Quantum Max Cut on a graph with 7 vertices and 11 edges

On 7 qubits, hᵢⱼ = (1 − SWAPᵢⱼ)/2 projects on a singlet. Bound the top eigenvalue λ of Σ hᵢⱼ over the 11 edges 1–2, 1–3, 2–3, 2–5, 3–4, 3–5, 3–7, 4–5, 4–7, 5–6, 6–7.

Bounds are rounded outwards (lower ones down, upper ones up). Percentages come from the printed bounds, and the share of λ that the matching achieves is rounded down.

Any state's score bounds λ from below. A maximum cut, {1,5,7} | {2,3,4,6}, misses 2–3, 3–4, and scores 9/2 as a product state. Singlets on the matching 1–3, 4–7, 5–6 leave 1/4 on the other edges, and score 3 + 8/4 = 5.

From above, a star of d edges has Σh ≤ (d+1)/2, so the positive parts of 2⟨h⟩ − 1 form a fractional matching. Its dual, yᵢ + yⱼ ≥ 1 with y = 1/2 on every vertex, gives λ ≤ (11 + 3.5)/2 = 7.25.

Squares of Hermitian operators are nonnegative, and expand by h² = h and {hᵢⱼ, hᵢₖ} = (hᵢⱼ + hᵢₖ − hⱼₖ)/2.
  (8 − 4h₂₅ − 3(h₃₅ + h₄₅ + h₅₆))² = 64 − 30h₂₅ − 24(h₃₅ + h₄₅ + h₅₆) − 6(h₂₃ + h₂₄ + h₂₆) − 4.5(h₃₄ + h₃₆ + h₄₆), weight 3
  (4 − 2h₅₆ − 3h₆₇)² = 16 − 9h₅₆ − 12h₆₇ − 3h₅₇, weight 2
  (7 − 3(h₃₇ + h₄₇) − 5h₆₇)² = 49 − 21(h₃₇ + h₄₇) − 30h₆₇ − 4.5h₃₄ − 7.5(h₃₆ + h₄₆), weight 2
  (3 − 2(h₁₂ + h₁₃ + h₂₃))² = 9 − 6(h₁₂ + h₁₃ + h₂₃), weight 15
  (3 − 2(h₃₄ + h₃₅ + h₄₅))² = 9 − 6(h₃₄ + h₃₅ + h₄₅), weight 3
  (3 − 2(h₃₄ + h₃₇ + h₄₇))² = 9 − 6(h₃₄ + h₃₇ + h₄₇), weight 8
The weighted sum is ≥ 0, with constant 3×64 + 2×16 + 2×49 + 15×9 + 3×9 + 8×9 = 556. Dropping non-edges, each coefficient of −h should reach 90:
  1–2: 15×6 = 90
  1–3: 15×6 = 90
  2–3: 3×6 + 15×6 = 108
  2–5: 3×30 = 90
  3–4: 3×4.5 + 2×4.5 + 3×6 + 8×6 = 88.5, short by 1.5
  3–5: 3×24 + 3×6 = 90
  3–7: 2×21 + 8×6 = 90
  4–5: 3×24 + 3×6 = 90
  4–7: 2×21 + 8×6 = 90
  5–6: 3×24 + 2×9 = 90
  6–7: 2×12 + 2×30 = 84, short by 6
Since h ≤ 1, λ ≤ (556 + 7.5)/90 < 6.2612.

Diagonalization certifies 5.93083 ≤ λ ≤ 5.93084. Measured from the lower end, the stars are 22% off and these squares 5.6%. At level k of a hierarchy, a semidefinite program finds the best sum of squares of degree-k polynomials in Paulis or swaps:
  Pauli level 1 (21 moments): λ ≤ 8.0813, 36% off
  swap level 1 (126 moments): λ ≤ 5.9782, 0.80% off
  Pauli level 2 (126 moments): λ ≤ 5.9496, 0.32% off
  swap level 2 (231 moments, 2 s): λ ≤ 5.93084, <0.001% off

Uncertified ⟨h⟩ at swap level 1 (in brackets, the top eigenstate): 0.67 (0.73) on 1–2, 0.75 (0.73) on 1–3, 0.07 (0.03) on 2–3, 0.64 (0.61) on 2–5, 0.23 (0.09) on 3–4, 0.55 (0.59) on 3–5, 0.55 (0.59) on 3–7, 0.56 (0.59) on 4–5, 0.59 (0.65) on 4–7, 0.62 (0.62) on 5–6, 0.75 (0.70) on 6–7. The relaxation puts 7.540 on the 21 pairs within {1…7}, where a total spin ≥ 1/2 allows (7 − 1)(7 + 3)/8 = 7.5. That constraint alone gives 5.9755, closing 6% of the gap.

Total spin 7/2 scores 0. For each lower total spin S, the top eigenvalue, and its bound from swap level 1 with ⟨hS²⟩ = S(S+1)⟨h⟩ imposed:
  S = 5/2, irrep [6,1], dimension 7 − 1 = 6: 3.100; bound 3.100
  S = 3/2, irrep [5,2], dimension 21 − 7 = 14: 4.965; bound 5.006
  S = 1/2, irrep [4,3], dimension 35 − 21 = 14: 5.931; bound 5.963
Only S = 1/2 has a bound reaching λ.

By the printed squares alone, the matching achieves 5/6.2612 ≥ 79.8% of λ.